Testing the pair occupations of five fermion modes

Let pᵢ = ⟨nᵢ⟩ and pᵢⱼ = ⟨nᵢnⱼ⟩, in percent. Does any state, with any mixture of particle numbers, have these values?
  (a) p₁ = 45, p₂ = 50, p₃ = 50, p₄ = 45, p₅ = 55, p₁₂ = 20, p₁₃ = 10, p₁₄ = 15, p₁₅ = 15, p₂₃ = 20, p₂₄ = 20, p₂₅ = 25, p₃₄ = 25, p₃₅ = 20, p₄₅ = 20
  (b) p₁ = 20, p₂ = 70, p₃ = 80, p₄ = 60, p₅ = 65, p₁₂ = 20, p₁₃ = 0, p₁₄ = 10, p₁₅ = 10, p₂₃ = 50, p₂₄ = 35, p₂₅ = 60, p₃₄ = 50, p₃₅ = 55, p₄₅ = 35
  (c) p₁ = 10, p₂ = 35, p₃ = 30, p₄ = 45, p₅ = 40, p₁₂ = 0, p₁₃ = 0, p₁₄ = 0, p₁₅ = 0, p₂₃ = 5, p₂₄ = 5, p₂₅ = 20, p₃₄ = 10, p₃₅ = 5, p₄₅ = 10
  (d) p₁ = 40, p₂ = 45, p₃ = 30, p₄ = 35, p₅ = 45, p₁₂ = 10, p₁₃ = 0, p₁₄ = 0, p₁₅ = 20, p₂₃ = 10, p₂₄ = 20, p₂₅ = 25, p₃₄ = 5, p₃₅ = 20, p₄₅ = 10

(a) A two-body density matrix must obey the N-representability conditions D, G and Q. Their diagonal parts say that a pair's four outcomes have nonnegative probabilities, pᵢⱼ, pᵢ − pᵢⱼ, pⱼ − pᵢⱼ and 100 − pᵢ − pⱼ + pᵢⱼ:
modes | both | first only | second only | neither
1 2 | 20 | 25 | 30 | 25
1 3 | 10 | 35 | 40 | 15
1 4 | 15 | 30 | 30 | 25
1 5 | 15 | 30 | 40 | 15
2 3 | 20 | 30 | 30 | 20
2 4 | 20 | 30 | 25 | 25
2 5 | 25 | 25 | 30 | 20
3 4 | 25 | 25 | 20 | 30
3 5 | 20 | 30 | 35 | 15
4 5 | 20 | 25 | 35 | 20
For three modes, the unknown ⟨nᵢnⱼnₖ⟩ cancels between opposite outcomes. All three agree with probability 100 − pᵢ − pⱼ − pₖ + pᵢⱼ + pᵢₖ + pⱼₖ (the T1 condition), and i alone differs with pᵢ − pᵢⱼ − pᵢₖ + pⱼₖ (T2):
modes | agree | each alone differs
1 2 3 | 5 | 35, 20, 40
1 2 4 | 15 | 30, 25, 30
1 2 5 | 10 | 35, 20, 35
1 3 4 | 10 | 45, 30, 15
1 3 5 | −5 | 40, 35, 30
1 4 5 | 5 | 35, 25, 35
2 3 4 | 20 | 35, 25, 20
2 3 5 | 10 | 25, 35, 30
2 4 5 | 15 | 25, 30, 30
3 4 5 | 15 | 25, 20, 40

The negative entry for modes 1, 3 and 5 rules them out. In another form, X = n₁ + n₃ + n₅ − 1 is a whole number, so X(X − 1)/2 ≥ 0. As n² = n, its mean in percent would be
  100 − p₁ − p₃ − p₅ + p₁₃ + p₁₅ + p₃₅ = 100 − 45 − 50 − 55 + 10 + 15 + 20 = −5,
so no state has these values.

(b) For pairs:
modes | both | first only | second only | neither
1 2 | 20 | 0 | 50 | 30
1 3 | 0 | 20 | 80 | 0
1 4 | 10 | 10 | 50 | 30
1 5 | 10 | 10 | 55 | 25
2 3 | 50 | 20 | 30 | 0
2 4 | 35 | 35 | 25 | 5
2 5 | 60 | 10 | 5 | 25
3 4 | 50 | 30 | 10 | 10
3 5 | 55 | 25 | 10 | 10
4 5 | 35 | 25 | 30 | 10
For triples:
modes | agree | each alone differs
1 2 3 | 0 | 50, 0, 50
1 2 4 | 15 | 25, 25, 35
1 2 5 | 35 | 50, 0, 15
1 3 4 | 0 | 60, 40, 0
1 3 5 | 0 | 65, 35, 0
1 4 5 | 10 | 35, 25, 30
2 3 4 | 25 | 35, 15, 25
2 3 5 | 50 | 15, 35, 0
2 4 5 | 35 | 10, 50, 5
3 4 5 | 35 | 10, 30, 25

All pass, and a mixture of occupations has these values: 5% 00101, 25% 00110, 25% 01101, 25% 01111, 10% 11000, 10% 11011.

(c) For pairs:
modes | both | first only | second only | neither
1 2 | 0 | 10 | 35 | 55
1 3 | 0 | 10 | 30 | 60
1 4 | 0 | 10 | 45 | 45
1 5 | 0 | 10 | 40 | 50
2 3 | 5 | 30 | 25 | 40
2 4 | 5 | 30 | 40 | 25
2 5 | 20 | 15 | 20 | 45
3 4 | 10 | 20 | 35 | 35
3 5 | 5 | 25 | 35 | 35
4 5 | 10 | 35 | 30 | 25
For triples:
modes | agree | each alone differs
1 2 3 | 30 | 15, 30, 25
1 2 4 | 15 | 15, 30, 40
1 2 5 | 35 | 30, 15, 20
1 3 4 | 25 | 20, 20, 35
1 3 5 | 25 | 15, 25, 35
1 4 5 | 15 | 20, 35, 30
2 3 4 | 10 | 35, 20, 35
2 3 5 | 25 | 15, 40, 20
2 4 5 | 15 | 20, 50, 15
3 4 5 | 10 | 25, 30, 35

All pass. But X = n₁ + n₂ + n₃ + n₄ + n₅ − 1 is a whole number, so X(X − 1)/2 ≥ 0. Its mean in percent would be
  100 − p₁ − p₂ − p₃ − p₄ − p₅ + p₁₂ + p₁₃ + p₁₄ + p₁₅ + p₂₃ + p₂₄ + p₂₅ + p₃₄ + p₃₅ + p₄₅ = 100 − 10 − 35 − 30 − 45 − 40 + 5 + 5 + 20 + 10 + 5 + 10 = −5,
so no state has these values.

(d) For pairs:
modes | both | first only | second only | neither
1 2 | 10 | 30 | 35 | 25
1 3 | 0 | 40 | 30 | 30
1 4 | 0 | 40 | 35 | 25
1 5 | 20 | 20 | 25 | 35
2 3 | 10 | 35 | 20 | 35
2 4 | 20 | 25 | 15 | 40
2 5 | 25 | 20 | 20 | 35
3 4 | 5 | 25 | 30 | 40
3 5 | 20 | 10 | 25 | 45
4 5 | 10 | 25 | 35 | 30
For triples:
modes | agree | each alone differs
1 2 3 | 5 | 40, 25, 30
1 2 4 | 10 | 50, 15, 25
1 2 5 | 25 | 35, 30, 10
1 3 4 | 0 | 45, 25, 30
1 3 5 | 25 | 40, 30, 5
1 4 5 | 10 | 30, 45, 15
2 3 4 | 25 | 20, 35, 20
2 3 5 | 35 | 30, 25, 10
2 4 5 | 30 | 10, 30, 30
3 4 5 | 25 | 15, 40, 20

All pass. But X = 2n₁ + n₂ + 2n₃ + n₄ − n₅ − 1 is a whole number, so X(X − 1)/2 ≥ 0. Its mean in percent would be
  100 − p₁ − p₂ − p₃ − p₄ + 2p₅ + 2p₁₂ + 4p₁₃ + 2p₁₄ − 2p₁₅ + 2p₂₃ + p₂₄ − p₂₅ + 2p₃₄ − 2p₃₅ − p₄₅ = 100 − 40 − 45 − 30 − 35 + 90 + 20 − 40 + 20 + 20 − 25 + 10 − 40 − 10 = −5,
so no state has these values.